Boundary terms in a cluster bound for the Hubbard model with correlated hopping on a two-dimensional net with four-rings, pentagons and four sites per cell at n = 1

Spin-½ electrons move on an infinite two-dimensional lattice with sites A, B, C and D in each cell. Each cell's bonds, with the far end's cell offset in brackets, are of four types:
  α: A–B, A–D
  β: B–C, C–D
  γ: A–B(1,0), A–D(1,1)
  δ: A–A(0,1)
Coordination numbers are 6 for A, 3 for B and D, and 2 for C.

  H = Σ_bonds [−t T_ij + κ(X_ij + X_ji)] + Σ_sites U d_i,

with T_ij = Σ_σ (c†_iσ c_jσ + h.c.), n_i = n_i↑ + n_i↓, d_i = n_i↑ n_i↓ and X_ij = Σ_σ (c†_iσ c_jσ + h.c.) n_i,−σ. Here t = 1, κ = 0.8 and U = 1. There is n = 1 electron per site, and e is the ground-state energy per site.

Take the cluster A00 A01 A11 B11 C11, with sites numbered 1 to 5 in that order. Sites are named by position, so B10 is site B of cell (1,0). Which equalities between the means of equivalent operators raise its lower bound on e most, starting from equal weights?

Bounds are rounded outwards (lower ones down, upper ones up). Gaps and percentages come from the printed numbers.

Averaging a ground state over the lattice's symmetries keeps its energy and gives equivalent terms equal means. The equivalent sites are B ~ D. So if a cluster operator h has the same total coefficient, for each type of term, as one cell of H − μ Σ n_i, then 4e − 4μ = ⟨h⟩, which is at least the lowest level λ of h over all sectors of particle number and Sᶻ. Each bound has its own best μ, and a cluster's means refer to a mixture of the lowest states of h with the right density. The cluster has the bonds α 34, β 45, γ 24, δ 12. Equal weights give
  h = −2(T_24 + T_34 + T_45) − T_12 + (1/3)(d_1 + d_2 + d_3) + 2 d_4 + d_5 + 1.6(X_24 + X_34 + X_42 + X_43 + X_45 + X_54) + 0.8(X_12 + X_21) − μ[(1/3)(n_1 + n_2 + n_3) + 2 n_4 + n_5],
and e ≥ −0.7581 at μ ≈ 1.01. The largest sector has 100 states. Some of the means that should agree are (uncertified)
  d_1 0.026, d_2 0.045, d_3 0.195;
  n_1 0.703, n_2 0.574, n_3 0.983.

Upper bounds come from trial states. Uncorrelated sites, filled at random so as to minimize just the on-site terms, have energy 0. A Hartree–Fock state in a doubled cell (local spins up to 0.34, a net spin of 0.31 per site, densities that differ by up to 0.80 on equivalent sites) gives e ≤ −0.3996. Separate strips holding 19/21 of the bonds, in matrix-product states of bond dimension 120, give e ≤ −0.4225. A gap is the distance from a lower bound to −0.4225, relative to the energy 0.4225 gained over the uncorrelated sites.

If operators F and G are equivalent in the lattice, a multiple of F − G may be added to h, and the best one forces ⟨F⟩ = ⟨G⟩. We write S_i for the spin at i, S_ij = ½ c†_i σ c_j + h.c. (σ being the Pauli matrices) and R_kij = c†_k↑ c†_k↓ (c_i↓ c_j↑ + c_j↓ c_i↑) + h.c. For the five types of operator whose means disagree most, among simple ones on up to three orbitals, imposing just the most violated relation gives
  n_5 T_23 − n_5 T_13, with mean 0.631: e ≥ −0.7507;
  T_23 − T_13, with mean 0.433: e ≥ −0.7526;
  n_1 T_23 − n_2 T_13, with mean 0.431: e ≥ −0.7517;
  n_3 − n_2, with mean 0.409: e ≥ −0.7512;
  n_3 T_25 − n_3 T_15, with mean 0.336: e ≥ −0.7552.
Each step below makes such trials and keeps the best, reoptimizing all coefficients. An arrow is a translation, and ~ another symmetry.
step | F | G | their sites | ⟨F⟩, ⟨G⟩ before | both after | lower bound | its rise as a share of the starting gap
1 | n_5 T_23 | n_5 T_13 | C11 A01 A11 ~ C11 A00 A11 | 0.478, −0.153 | 0.122 | −0.7507 | 2.2%
2 | n_3 | n_2 | A11 → A01 | 1.036, 0.598 | 0.879 | −0.7450 | 1.7%
3 | S_5·S_13 | S_5·S_23 | C11 A00 A11 ~ C11 A01 A11 | 0.104, −0.101 | −0.043 | −0.7382 | 2.0%
4 | S_1·S_35 | S_2·S_35 | A00 A11 C11 ~ A01 A11 C11 | 0.079, −0.027 | 0.021 | −0.7326 | 1.7%
5 | X_15 | X_25 | A00 C11 ~ A01 C11 | 0.213, 0.030 | 0.124 | −0.7301 | 0.7%
6 | S_3·S_15 | S_3·S_25 | A11 A00 C11 ~ A11 A01 C11 | 0.055, −0.042 | −0.011 | −0.7294 | 0.2%
7 | n_1 | n_2 | A00 → A01 | 0.889, 0.792 | 0.782 | −0.7289 | 0.1%
8 | T_23 | T_13 | A01 A11 ~ A00 A11 | 0.118, 0.038 | 0.120 | −0.7283 | 0.2%
9 | d_3 T_25 | d_3 T_15 | A11 A01 C11 ~ A11 A00 C11 | 0.033, −0.032 | −0.0002 | −0.7272 | 0.3%
10 | S_1·S_23 | S_2·S_13 | A00 A01 A11 ~ A01 A00 A11 | −0.030, −0.089 | −0.041 | −0.7255 | 0.5%
11 | R_315 | R_325 | A11 A00 C11 ~ A11 A01 C11 | −0.006, −0.086 | −0.084 | −0.7249 | 0.2%
12 | n_1 T_25 | n_2 T_15 | A00 A01 C11 ~ A01 A00 C11 | 0.052, −0.112 | −0.023 | −0.7246 | 0.1%
13 | n_5 S_1·S_3 | n_5 S_2·S_3 | C11 A00 A11 ~ C11 A01 A11 | −0.027, −0.065 | −0.077 | −0.7243 | 0.1%
14 | X_51 | X_52 | C11 A00 ~ C11 A01 | 0.073, −0.038 | −0.003 | −0.7238 | 0.1%
15 | T_25 | T_15 | A01 C11 ~ A00 C11 | 0.002, −0.048 | −0.007 | −0.7232 | 0.2%

At step 4 the largest mismatch, 0.168 between n_1 T_25 and n_2 T_15, would have gained 0.0007, against 0.0056 for the one kept. Steps 1, 3, 4, 5, 6, 8, 9, 10, 11, 12, 13, 14 and 15 bring in operators that h did not contain. Rounded to three decimals, the final certificate, at μ = 1.018, adds to h
  −0.081(n_5 T_23 − n_5 T_13) + 0.089(n_3 − n_2) + 0.061(S_5·S_13 − S_5·S_23) + 0.339(S_1·S_35 − S_2·S_35) + 0.037(X_15 − X_25) + 0.024(S_3·S_15 − S_3·S_25) + 0.067(n_1 − n_2) + 0.165(T_23 − T_13) + 0.074(d_3 T_25 − d_3 T_15) + 0.308(S_1·S_23 − S_2·S_13) + 0.106(R_315 − R_325) − 0.012(n_1 T_25 − n_2 T_15) + 0.121(n_5 S_1·S_3 − n_5 S_2·S_3) + 0.079(X_51 − X_52) + 0.085(T_25 − T_15).
With 0, 1, 2, … electrons the lowest levels are about 0.00, −4.84, −6.44, −6.965, −6.964, −6.965, −6.964, −6.930, −6.88, −6.22, −4.14. The proved minimum gives e ≥ [−6.9655 + 1.018 × 4]/4 ≥ −0.7234. A separate certificate, not shown, has less rounded coefficients, and its own minimum over all particle numbers gives −0.7232.

Optimizing the weights of H's terms imposes 5 relations and gives −0.7479. Whole families, with P_ij = c†_i↑ c†_i↓ c_j↓ c_j↑ + h.c. and Y_ij = Σ_σ (c†_iσ c_jσ + h.c.)(n_i,−σ − n_j,−σ)², add to that:
family | more relations | lower bound | share of that gap closed
+ S_k·S_ij | 5 | −0.7300 | 5.5%
+ n_k S_i·S_j | 5 | −0.7407 | 2.2%
+ R_kij | 5 | −0.7412 | 2.1%
+ n_k T_ij | 5 | −0.7417 | 1.9%
+ S_i·S_j | 2 | −0.7419 | 1.8%
+ d_k T_ij | 5 | −0.7422 | 1.8%
+ X_ij | 4 | −0.7422 | 1.8%
+ d_k S_i·S_j | 5 | −0.7425 | 1.7%
+ T_ij | 2 | −0.7428 | 1.6%
+ Y_ij | 2 | −0.7446 | 1.0%
+ P_ij | 2 | −0.7463 | 0.5%
+ n_i d_j | 5 | −0.7463 | 0.5%
+ n_i n_j | 2 | −0.7473 | 0.2%
+ n_k n_i n_j | 1 | −0.7476 | 0.1%
+ d_i d_j | 2 | −0.7477 | 0.1%
+ the families on up to two orbitals together | 21 | −0.7273 | 6.3%
+ the families on up to three orbitals together | 52 | −0.7168 | 10%
The first eight families' largest mismatches at the optimized weights are S_5·S_13 0.092 against S_5·S_23 −0.086; n_5 S_1·S_3 0.026 against n_5 S_2·S_3 −0.055; R_315 0.047 against R_325 −0.137; n_5 T_23 0.492 against n_5 T_13 −0.150; S_1·S_3 0.010 against S_2·S_3 −0.040; d_5 T_23 0.194 against d_5 T_13 −0.070; X_15 0.154 against X_25 −0.092; d_5 S_1·S_3 0.014 against d_5 S_2·S_3 −0.025.
The last row took 0.8 s from a warm start, and the 15 chosen relations reach 85% of its gain over their starting point.

The gap 0.2943 of the best bound splits among the terms of H by the difference of their uncertified means:
term | coefficient per site | mean in the bound | in the best trial state | part of the gap
d_i on A | 0.25 | 0.1304 | 0.1137 | −0.0042
d_i on B and D | 0.5 | 0.2197 | 0.2082 | −0.0058
d_i on C | 0.25 | 0.2892 | 0.3130 | 0.0060
T_ij on α bonds | −0.5 | 0.4059 | 0.2207 | 0.0926
X_ij on α bonds with i on A | 0.4 | −0.1575 | −0.1198 | 0.0151
X_ij on α bonds with i on B and D | 0.4 | −0.0734 | −0.0968 | −0.0094
T_ij on β bonds | −0.5 | 0.0429 | −0.0381 | 0.0405
X_ij on β bonds with i on B and D | 0.4 | −0.2560 | −0.3166 | −0.0242
X_ij on β bonds with i on C | 0.4 | −0.2911 | −0.3308 | −0.0159
T_ij on γ bonds | −0.5 | 0.3280 | 0.2124 | 0.0578
X_ij on γ bonds with i on A | 0.4 | −0.0800 | −0.0505 | 0.0118
X_ij on γ bonds with i on B and D | 0.4 | −0.0422 | −0.0375 | 0.0019
T_ij on δ bonds | −0.25 | 0.5492 | 0.1978 | 0.0879
X_ij on δ bonds | 0.4 | −0.1145 | −0.0141 | 0.0402

Result: −0.7168 ≤ e ≤ −0.4225, a gap of 70%. The lower bound comes from adding the families on up to three orbitals together, by a separate certificate that is not shown. The best mean-field energy found, −0.3996, is too high by 0.0229 to 0.3172.